Bottom of the lowest band, from local energies, in a hexagonal lattice with space group P6/mmm

A particle in the infinite continuum has H = −∇² + V, where

V = 0.8 C₁
C₁ = [cos x + cos y + cos(x − y)] cos z

The coordinates are the phases bᵢ·r of the cell's reciprocal basis, so ∇² = ∂x² + ∂x∂y + ∂y² + 0.5∂z², with energies in units of ħ²b₁²/2m. Reciprocal vectors G = (h, j, l) have integer entries, and |G|² = h² + hj + j² + 0.5l². Bound the least energy E₀, which is measured from V's mean.

Bounds are rounded outwards (lower ones down, upper ones up). Percentages come from the printed numbers.

Term by term, V ≥ v = −(0.8×3) = −2.4. To improve on E₀ ≥ −2.4, write H = (∇ + ∇S)†·(∇ + ∇S) + ε, with S real and periodic. Here ε = V + ∇²S − |∇S|² is the local energy of exp(−S). The first term is nonnegative and annihilates exp(−S), so min ε ≤ E₀ ≤ max ε (Barta).

Build S from C₁. Each symmetrized wave C below has −∇²C = tC, so its coefficient in ∇Cᵢ·∇Cⱼ is that in CᵢCⱼ times (tᵢ + tⱼ − t)/2.

wave | t | size at most
C₁ | 1.5 | 3
C₂ = cos x + cos y + cos(x − y) | 1 | 3
C₃ = cos 2z | 2 | 1
C₄ = cos(2x − y) + cos(x − 2y) + cos(x + y) | 3 | 3
C₅ = [cos x + cos y + cos(x − y)] cos 2z | 3 | 3
C₆ = cos 2x + cos 2y + cos(2x − 2y) | 4 | 3
C₇ = [cos(2x − y) + cos(x − 2y) + cos(x + y)] cos 2z | 5 | 3
C₈ = [cos 2x + cos 2y + cos(2x − 2y)] cos 2z | 6 | 3

C₁² = 3/4 + (1/2) C₂ + (3/4) C₃ + (1/2) C₄ + (1/2) C₅ + (1/4) C₆ + (1/2) C₇ + (1/4) C₈, so |∇C₁|² = 9/8 + (1/2) C₂ + (3/8) C₃ − (1/8) C₆ − (1/2) C₇ − (3/8) C₈

For S = s₁C₁, ε has mean −1.125 s₁², and its terms include C₁ times 0.8 − 1.5 s₁.

The coefficient 8/15 would make ∇²S cancel V. Tuned for a term-by-term estimate, S = 0.37 C₁ gives
ε = −0.1540125 + 0.245 C₁ − 0.06845 C₂ − 0.0513375 C₃ + 0.0171125 C₆ + 0.06845 C₇ + 0.0513375 C₈.
The waves add up to at most 1.4024 in size, so E₀ ≥ −1.557.

Tuned for the true minimum, S = 0.38 C₁ gives
ε = −0.16245 + 0.23 C₁ − 0.0722 C₂ − 0.05415 C₃ + 0.01805 C₆ + 0.0722 C₇ + 0.05415 C₈.
Subdivision proves −0.833 ≤ ε ≤ 0.70 everywhere.

Since min ε is concave in S, it can be maximized numerically, and then proved by subdivision. The listed waves join S in order of their terms' sizes in the last ε above. The shortfall is measured from the upper end of −0.44007 ≤ E₀ ≤ −0.44006, which Ritz's method and a Schur complement give in 895 fully symmetric functions (the ground state is positive, so it has that symmetry).

waves in S | rounded coefficient of C₁ | E₀ ≥ | relative shortfall | time
C₁ | 0.38 | −0.833 | 89% | 54 ms
+ C₂, C₇ | 0.49 | −0.638 | 45% | 0.2 s
+ C₃, C₆, C₈ | 0.46 | −0.572 | 30% | 0.4 s
+ C₄, C₅ | 0.46 | −0.564 | 28% | 0.4 s
+ 8 more from the previous row's ε | 0.46 | −0.477 | 8.4% | 0.8 s
+ 16 more from the previous row's ε | 0.48 | −0.4497 | 2.2% | 1.3 s

The dual of the first row minimizes the energy over densities subject only to the uncertainty relation ⟨−∇²⟩ ≥ (9/16) ⟨C₁⟩²/⟨9/8 + (1/2) C₂ + (3/8) C₃ − (1/8) C₆ − (1/2) C₇ − (3/8) C₈⟩. These means are uncertified:

mean of | relaxed density | ground state
C₁ | −1.6 | −1.3
−∇² | 0.46 | 0.63

Second-order perturbation theory gives −0.8²×(3/4)/1.5 ≈ −0.3200, which is provably too high, by about 27% of |E₀|.